Handy–Bessis bounds for a superconducting island with Josephson energy −5 cos φ − 2 sin 2φ + sin 3φ

A superconducting island has H = 4n² + V in units of its charging energy e²/2C, with V = −5 cos φ − 2 sin 2φ + sin 3φ. The phase φ has period 2π, and n = −i d/dφ counts Cooper pairs, with no cut-off. V has a local minimum of −5.12 at φ ≈ 0.282; a local minimum of 0.728 at φ ≈ −2.20; a local maximum of 1.06 at φ ≈ −1.69; a local maximum of 7.07 at φ ≈ 2.64. Bound the lowest level, E₀.

Bounds, including derived ones, are rounded outwards (lower ones down, upper ones up). Widths come from the printed numbers.

The lowest state has no node, so cₜ = ∫ψ cos tφ dφ and sₜ = ∫ψ sin tφ dφ are the moments of a positive measure. For a test function h, (H − E)h = R with
  R = −4h″ + (−5 cos φ − 2 sin 2φ + sin 3φ − E)h.
At E = E₀, ∫Rψ dφ = 0. Taking h = cos tφ and sin tφ gives
  −2.5cₜ₊₁ + [4t² − E]cₜ − 2.5cₜ₋₁ + 0.5sₜ₊₃ − sₜ₊₂ + sₜ₋₂ − 0.5sₜ₋₃ = 0
  −0.5cₜ₊₃ + cₜ₊₂ − cₜ₋₂ + 0.5cₜ₋₃ − 2.5sₜ₊₁ + [4t² − E]sₜ − 2.5sₜ₋₁ = 0
With c₀ = 1, in terms of E, c₁, s₁, c₂, s₂ and c₃,
  s₃ = E + 5c₁ + 2s₂
  c₄ = −2c₁ + 8s₁ − 2Es₁ + c₂ − 5s₂ + 2c₃
  s₄ = 5 + 2E + 2c₁ + 2Ec₁ + 2s₁ + 5c₂ + 3s₂
  c₅ = −2 − 5E − 28c₁ + 11s₁ − 4Es₁ + 2c₂ + 12s₂ − 2Es₂ + 4c₃
  s₅ = 10 + 4E + 9c₁ + 4Ec₁ + 3s₁ − 22c₂ + 2Ec₂ + 6s₂ + 5c₃

Their Toeplitz matrix must be positive. Where that fails, some h has R > 0, which the integral above forbids at E₀. At E = −4,
  h = 2 + cos φ
  h″ = −cos φ
  R = 5.5 − 2 cos φ − sin φ − 2.5 cos 2φ − 3.5 sin 2φ + sin 3φ + 0.5 sin 4φ
R is positive, with minimum 0.42 at φ ≈ 0.534. As h > 0 too, the local energy E + R/h exceeds E, and E₀ > −4 (Barta).
At E = −2.6,
  h = 8900 + 7000 cos φ + 1200 sin φ + 1000 cos 2φ + 1000 sin 2φ + cos 3φ
  h″ = −7000 cos φ − 1200 sin φ − 4000 cos 2φ − 4000 sin 2φ − 9 cos 3φ
  R = 4640 − 1500 cos φ − 1079 sin φ + 1697.5 cos 2φ + 1300 sin 2φ − 1261.4 cos 3φ − 600 sin 3φ + 397.5 cos 4φ + 2500 sin 4φ − 500 cos 5φ + 499 sin 5φ + 0.5 sin 6φ
R is positive, with minimum 1000 at φ ≈ 1.18. Also h > 0, so E₀ > −2.6.
At E = −2,
  h = −3300 − 3100 cos φ − 630 sin φ − 400 cos 2φ − 400 sin 2φ − cos 3φ
  h″ = 3100 cos φ + 630 sin φ + 1600 cos 2φ + 1600 sin 2φ + 9 cos 3φ
  R = 1550 − 670 cos φ + 119 sin φ + 237.5 cos 2φ − 575 sin 2φ + 332 cos 3φ + 800 sin 3φ − 82.5 cos 4φ − 1150 sin 4φ + 200 cos 5φ − 199 sin 5φ − 0.5 sin 6φ
R is positive, with minimum 120 at φ ≈ −2.72. Here h < 0, so the local energy E + R/h is below E, and E₀ < −2.
The table has the best bounds found as more moments are used, each with an exactly checked h. Diagonalization guides the search for E. The interval's width is relative to the first excitation energy, E₁ − E₀ ≈ 5.64.

moments up to | matrix size | E₀ | width | seconds
harmonic 4 | 5 | [−3.7, 1.0] | 0.83 | 0.03
harmonic 6 | 7 | [−2.48, −2.03] | 0.080 | 0.03
harmonic 8 | 9 | [−2.2692, −2.2618] | 0.0013 | 0.05
harmonic 10 | 11 | [−2.26577, −2.26530] | 8.3×10⁻⁵ | 0.06
harmonic 12 | 13 | [−2.2655348, −2.2655306] | 7.4×10⁻⁷ | 0.1
harmonic 14 | 15 | [−2.26553271, −2.26553263] | 1.4×10⁻⁸ | 0.1

E₀ is concave in the coefficient of sin 2φ in V, with slope ⟨sin 2φ⟩. The same method gives E₀ ≥ −2.2935913 at −2.2 and E₀ ≥ −2.240728 at −1.8. The chords to E₀ ≤ −2.26553263 at −2 put ⟨sin 2φ⟩ in [0.124, 0.141], and diagonalization gives 0.132.

Perturbation theory about the free island multiplies its lowest state by 1 + h₁ + h₂ + …, with
  h₁ = (90 cos φ + 9 sin 2φ − 2 sin 3φ)/72
Its partial sums, of the terms as rounded, compare with the best bounds on E₀ as follows.

order | energy term | sum | (sum − nearer bound)/(E₁ − E₀)
0 and 1 | 0 | 0 | 0.40
2 | −235/72 ≈ −3.264 | −3.264 | −0.18
3 | 35/288 ≈ 0.122 | −3.142 | −0.16
4 | ≈ 1.912 | −1.230 | 0.18
5 | ≈ −0.099 | −1.329 | 0.17
6 | ≈ −2.437 | −3.766 | −0.27

Let E* be the lowest level for V = −5 cos φ − sin 2φ + sin 3φ. With test functions h,
  R = −4h″ + (−5 cos φ − sin 2φ + sin 3φ − E)h
  −2.5cₜ₊₁ + [4t² − E]cₜ − 2.5cₜ₋₁ + 0.5sₜ₊₃ − 0.5sₜ₊₂ + 0.5sₜ₋₂ − 0.5sₜ₋₃ = 0
  −0.5cₜ₊₃ + 0.5cₜ₊₂ − 0.5cₜ₋₂ + 0.5cₜ₋₃ − 2.5sₜ₊₁ + [4t² − E]sₜ − 2.5sₜ₋₁ = 0
  s₃ = E + 5c₁ + s₂
  c₄ = −c₁ + 8s₁ − 2Es₁ + c₂ − 5s₂ + c₃
  s₄ = 5 + E − 3c₁ + 2Ec₁ + s₁ + 5c₂
At E = −2.6,
  h = 2600 + 2000 cos φ + 100 sin φ + 300 cos 2φ + 100 sin 2φ + cos 3φ − 40 sin 3φ
  h″ = −2000 cos φ − 100 sin φ − 1200 cos 2φ − 400 sin 2φ − 9 cos 3φ + 360 sin 3φ
  R = 1690 − 530 cos φ − 439.5 sin φ + 627.5 cos 2φ + 110 sin 2φ − 661.4 cos 3φ − 194 sin 3φ − 2.5 cos 4φ + 950 sin 4φ − 70 cos 5φ + 149.5 sin 5φ + 20 cos 6φ + 0.5 sin 6φ
R is positive, with minimum 330 at φ ≈ 1.21. Also h > 0, so E* > −2.6.
At E = −1.8,
  h = −1500 − 1400 cos φ − 200 sin φ − 200 cos 2φ − 60 sin 2φ − cos 3φ + 20 sin 3φ
  h″ = 1400 cos φ + 200 sin φ + 800 cos 2φ + 240 sin 2φ + 9 cos 3φ − 180 sin 3φ
  R = 840 − 60 cos φ − 410.5 sin φ − 157.5 cos 2φ + 182 sin 2φ + 362.2 cos 3φ + 106 sin 3φ + 72.5 cos 4φ − 650 sin 4φ + 40 cos 5φ − 99.5 sin 5φ − 10 cos 6φ − 0.5 sin 6φ
R is positive, with minimum 44 at φ ≈ −1.02. Here h < 0, so the local energy E + R/h is below E, and E* < −1.8.
Moments up to harmonic 14 put E* in [−2.17492937, −2.17492933], and E* − E₀ in [0.09060326, 0.09060338].